Quantum bond vibrations in an acyclic C₁₃H₁₅⁻ skeleton

In a Su–Schrieffer–Heeger model without Coulomb terms, 14 π electrons in all, each of spin ½, move on 13 carbon atoms, bonded along 1–2–3–4–5–6–7–8–9, 2–13, 3–11–12, 5–10. The one-electron matrix h has −t on each of the 12 bonds, and each t is the coordinate of its own untruncated oscillator, with the potential (t − 1)²/κ and the quantum ω. In units of an unstrained bond's hopping, κ = 0.8 and ω = 0.1. Enclose the ground energy E, counted from the free oscillators' zero-point energy.

Bounds are rounded outwards (lower ones down, upper ones up), and both terms of a bond's energy are rounded so as to lower it. The tables' gaps come from the printed numbers.

At t = 1, det(x + h) = x(x² − 2)(x¹⁰ − 10x⁸ + 32x⁶ − 36x⁴ + 12x² − 1). The occupied Hückel levels are −2.178, −1.838, −1.414, −1.183, −0.596, −0.354, 0, which give −15.126. A Lewis structure that doubles 2–13, 3–4, 5–10, 6–7, 8–9, 11–12, at t = 1.8, gives E ≤ −6·2.8 = −16.8.

At any geometry the electrons' energy is at least −tr|X| + μ, with X = h − μ, and tr|X| ≤ tr(A + XA⁻¹X)/2 for every matrix A > 0. That is quadratic in the t's, so H lies above a set of softened harmonic oscillators. For μ = 0 and a diagonal A, each atom adds −A/2. A bond gains −ct², with c the mean of 1/A on its two atoms, and its ground energy is −c/(1 − κc) + (ω/2)(√(1 − κc) − 1).
A = 2.2, as in McClelland's bound, gives E ≥ −13·1.1 − 12(0.7143 + 0.0102) = −22.994. Better, take A = 1.7 on the five atoms with one bond, 2.2 on the five atoms with two bonds and 2.7 on the three atoms with three bonds:
two bonds of type 1–2: c = 195/374, 1 − κc = 109/187, energy −0.8945 − 0.0119
three bonds of type 1–3: c = 220/459, 1 − κc = 283/459, energy −0.7774 − 0.0108
two bonds of type 2–2: c = 5/11, 1 − κc = 7/11, energy −0.7143 − 0.0102
four bonds of type 2–3: c = 245/594, 1 − κc = 199/297, energy −0.6156 − 0.0091
one bond of type 3–3: c = 10/27, 1 − κc = 19/27, energy −0.5264 − 0.0081
So E ≥ −(5·1.7 + 5·2.2 + 3·2.7)/2 − 2·0.9064 − 3·0.7882 − 2·0.7245 − 4·0.6247 − 1·0.5345 = −22.4597.

From above, relaxing the bonds to t = 1 + κp, with p the bond order, moves the levels to −3.14, −2.71, −2.16, −1.93, −1.15, −0.78, 0, at an elastic cost of 4.353. From the unrounded levels, that determinant gives E ≤ −19.371, and mixing in states with one phonon and one electron–hole pair gives E ≤ −19.409 (20 ms). The unrounded levels' HOMO–LUMO gap goes from 0.354 to 0.779. The tables give upper minus lower bound relative to the upper bound's gain over Hückel, here 4.283. The choice A = |X|, with μ at the Fermi level, makes the inequality exact at one geometry. At the relaxed one its diagonal is 1.23, 2.44, 2.21, 1.86, 2.37, 1.93, 1.97, 2.09, 1.62, 1.45, 2.08, 1.63, 1.23. The first two rows are worked above, and the last bound is a separate certificate with a full matrix A.
A | E ≥ | gap
a number | −22.994 | 84%
by number of bonds | −22.4597 | 71%
|X| with every t ≈ 1.50 | no bound: the oscillators are unstable | undefined
|X| at the relaxed geometry | no bound: the oscillators are unstable | undefined
optimized (40 ms) | −19.617 | 4.9%

The optimized A leaves frequencies of 0.19, 0.41, 0.52, 0.54, 0.60, 0.63, 0.67, 0.71, 0.78, 0.79, 0.81, 0.82 times ω. Against the determinant it loses 0.246, 7.6% of that in the potential's minimum and 92.4% in zero-point energy, while the phonon admixture gains 0.038. Uncertified:
bonds | Hückel p | relaxed t | mean t in the lower bound
1–2, 2–13 | 0.65 | 1.54 | 1.53
2–3 | 0.37 | 1.24 | 1.25
3–4 | 0.75 | 1.67 | 1.63
3–11 | 0.44 | 1.28 | 1.29
4–5 | 0.45 | 1.29 | 1.31
5–6 | 0.43 | 1.28 | 1.29
5–10 | 0.77 | 1.69 | 1.66
6–7 | 0.80 | 1.70 | 1.68
7–8 | 0.48 | 1.30 | 1.31
8–9 | 0.88 | 1.74 | 1.73
11–12 | 0.89 | 1.75 | 1.73

one change | range of relaxed t | E ≥, relaxed A | E ≥, optimized A | E ≤ | gap
ω = 0.03 | as above | unstable | −19.452 | −19.383 | 1.6%
ω = 0.3 | as above | unstable | −20.038 | −19.475 | 13%
ω = 0.5 | as above | unstable | −20.424 | −19.532 | 20%
ω = 1 | as above | unstable | −21.303 | −19.649 | 37%
κ = 0.1 | 1.04 to 1.09 | −15.685 | −15.684 | −15.650 | 6.5%
κ = 0.2 | 1.07 to 1.18 | −16.243 | −16.242 | −16.178 | 6.1%
κ = 0.3 | 1.10 to 1.27 | −16.803 | −16.800 | −16.709 | 5.7%
κ = 1.2 | 1.33 to 2.14 | unstable | −21.912 | −21.617 | 4.5%
κ = 1.5 | 1.38 to 2.43 | unstable | −23.659 | −23.296 | 4.4%